Bounds on the charge gap of the indenyl radical in the Hubbard model

The molecule is C₉H₇, with the SMILES [CH]1C=Cc2ccccc21. Its nine carbons, numbered in that order, have one π orbital each, and the 10 bonds are 1–2–…–9, 1–9 and 4–9. The Hamiltonian is H = −t Σ hᵢⱼ + U Σ nᵢ↑nᵢ↓, where hᵢⱼ = Σσ (c†ᵢσ cⱼσ + h.c.) hops along a bond. Here t = 1 and U = 2, so energies are in units of t.

E(N) is the lowest energy of this finite lattice model with N π electrons and any spin. We bound Δ = E(10) + E(8) − 2E(9), the model's ionization energy less its electron affinity.

Bounds are rounded outwards (lower ones down, upper ones up). Differences and percentages come from the printed numbers.

The Hückel levels are −2.3226, −1.5450, −1.1935, −0.7293, −0.2950, 0.9016, 1.2950, 1.6952 and 2.1935, so nine free electrons leave an open shell, with one in the orbital at −0.2950. Atom by atom, the frontier orbital is (0.54, 0, −0.54, −0.16, 0.34, 0.26, −0.26, −0.34, 0.16) at −0.2950.

energy | N = 8 | N = 9 | N = 10 | second difference
free electrons | −11.5808 | −11.8758 | −12.1708 | 0.0000
least interaction energy | 0 | 0 | 2 | 2
best determinant found (upper bounds) | −7.965 | −7.525 | −6.592 | 0.493
Lanczos vector (upper bounds) | −8.521 | −8.054 | −7.134 | 0.453

The Lanczos vectors have spins 0, 1/2 and 0. To prove Δ > 0, lower bounds on E(8) and E(10) must add up to more than 2×(−8.054) = −16.108. For each N we minimize ⟨H⟩ over moments for which ⟨A†B⟩ is a positive semidefinite matrix and ⟨A†(Σnᵢ − N)⟩ = 0, averaging over the symmetry (1↔3, 4↔9, 5↔8, 6↔7), and verify the dual solution in interval arithmetic. For N = 9 every multiplet has a member with total Sᶻ = ½, so that is fixed too. Rung 0 draws A and B from 1, cᵢσ, nᵢ, nᵢ↑nᵢ↓, cᵢ↑cᵢ↓ and the spins Sᵢ, and each later rung adds a family, all together with adjoints, spin-rotated images and i ↔ j.

rung | added | most moments | seconds | E(8) ≥ | E(9) ≥ | E(10) ≥ | Δ ≥ | Δ ≤
0 | – | 263 | 0.3 | −11.557 | −11.838 | −10.171 | −5.620 | 8.021
1 | nᵢ↓cᵢ↑ on the 9 atoms | 375 | 0.5 | −9.179 | −8.482 | −7.464 | −0.535 | 1.309
2 | Sᶻᵢcⱼ↑ + S⁻ᵢcⱼ↓ on the 10 bonds | 850 | 2.1 | −8.825 | −8.257 | −7.281 | 0.002 | 0.859
3 | Sᶻᵢcₖ↑ + S⁻ᵢcₖ↓ on the 13 pairs i, k two bonds apart | 1970 | 13 | −8.719 | −8.181 | −7.219 | 0.170 | 0.707
4 | c†ⱼ↓cᵢ↑cᵢ↓ on the 10 bonds | 3024 | 29 | −8.711 | −8.173 | −7.215 | 0.182 | 0.691
5 | nᵢcⱼ↑ on the 10 bonds | 4320 | 89 | −8.674 | −8.137 | −7.180 | 0.254 | 0.619

Rung 2 is the first to prove Δ > 0. By the last, nine electrons are favoured over both 8 and 10 for every chemical potential between −8.054 + 8.674 = 0.620 and −7.180 + 8.054 = 0.874. The last brackets on the three energies are 0.153, 0.083 and 0.046 wide, which makes that on Δ 0.365 wide, or 81% of the trial states' |Δ|.

Rung 3 gives these bounds when it is told less about the sector.

rung 3 with | E(8) ≥ | E(9) ≥ | E(10) ≥ | Δ ≥ | Δ ≤
no condition on Sᶻ | −8.719 | −8.213 | −7.219 | 0.170 | 0.771
only ⟨Σnᵢ⟩ = N | −8.719 | −8.213 | −7.219 | 0.170 | 0.771

These are some of the last rung's uncertified moments, with the symmetry-averaged trial states' in brackets.

moment | N = 8 | N = 9 | N = 10
⟨n₁⟩ | 0.835 (0.761) | 0.984 (0.977) | 1.199 (1.204)
⟨n₂⟩ | 0.925 (0.973) | 1.043 (1.054) | 1.133 (1.136)
⟨n₄⟩ | 0.939 (0.989) | 1.025 (1.030) | 1.117 (1.117)
⟨n₅⟩ | 0.860 (0.838) | 0.974 (0.972) | 1.051 (1.046)
⟨n₆⟩ | 0.904 (0.926) | 0.995 (0.994) | 1.067 (1.065)
Σ⟨nᵢ↑nᵢ↓⟩ | 1.078 (1.235) | 1.524 (1.601) | 2.203 (2.251)

For other values of U rung 3 gives:

U | E(8) | E(9) | E(10) | Δ ≥ | trial Δ | Δ ≤
1 | [−9.953, −9.901] | [−9.853, −9.813] | [−9.541, −9.516] | 0.132 | 0.209 | 0.289
4 | [−7.112, −6.575] | [−5.772, −5.486] | [−3.379, −3.116] | 0.481 | 1.281 | 1.853
8 | [−5.493, −4.727] | [−3.358, −3.083] | [2.440, 2.904] | 3.113 | 4.343 | 4.893
16 | [−4.284, −3.548] | [−1.739, −1.598] | [11.731, 12.244] | 10.643 | 11.892 | 12.174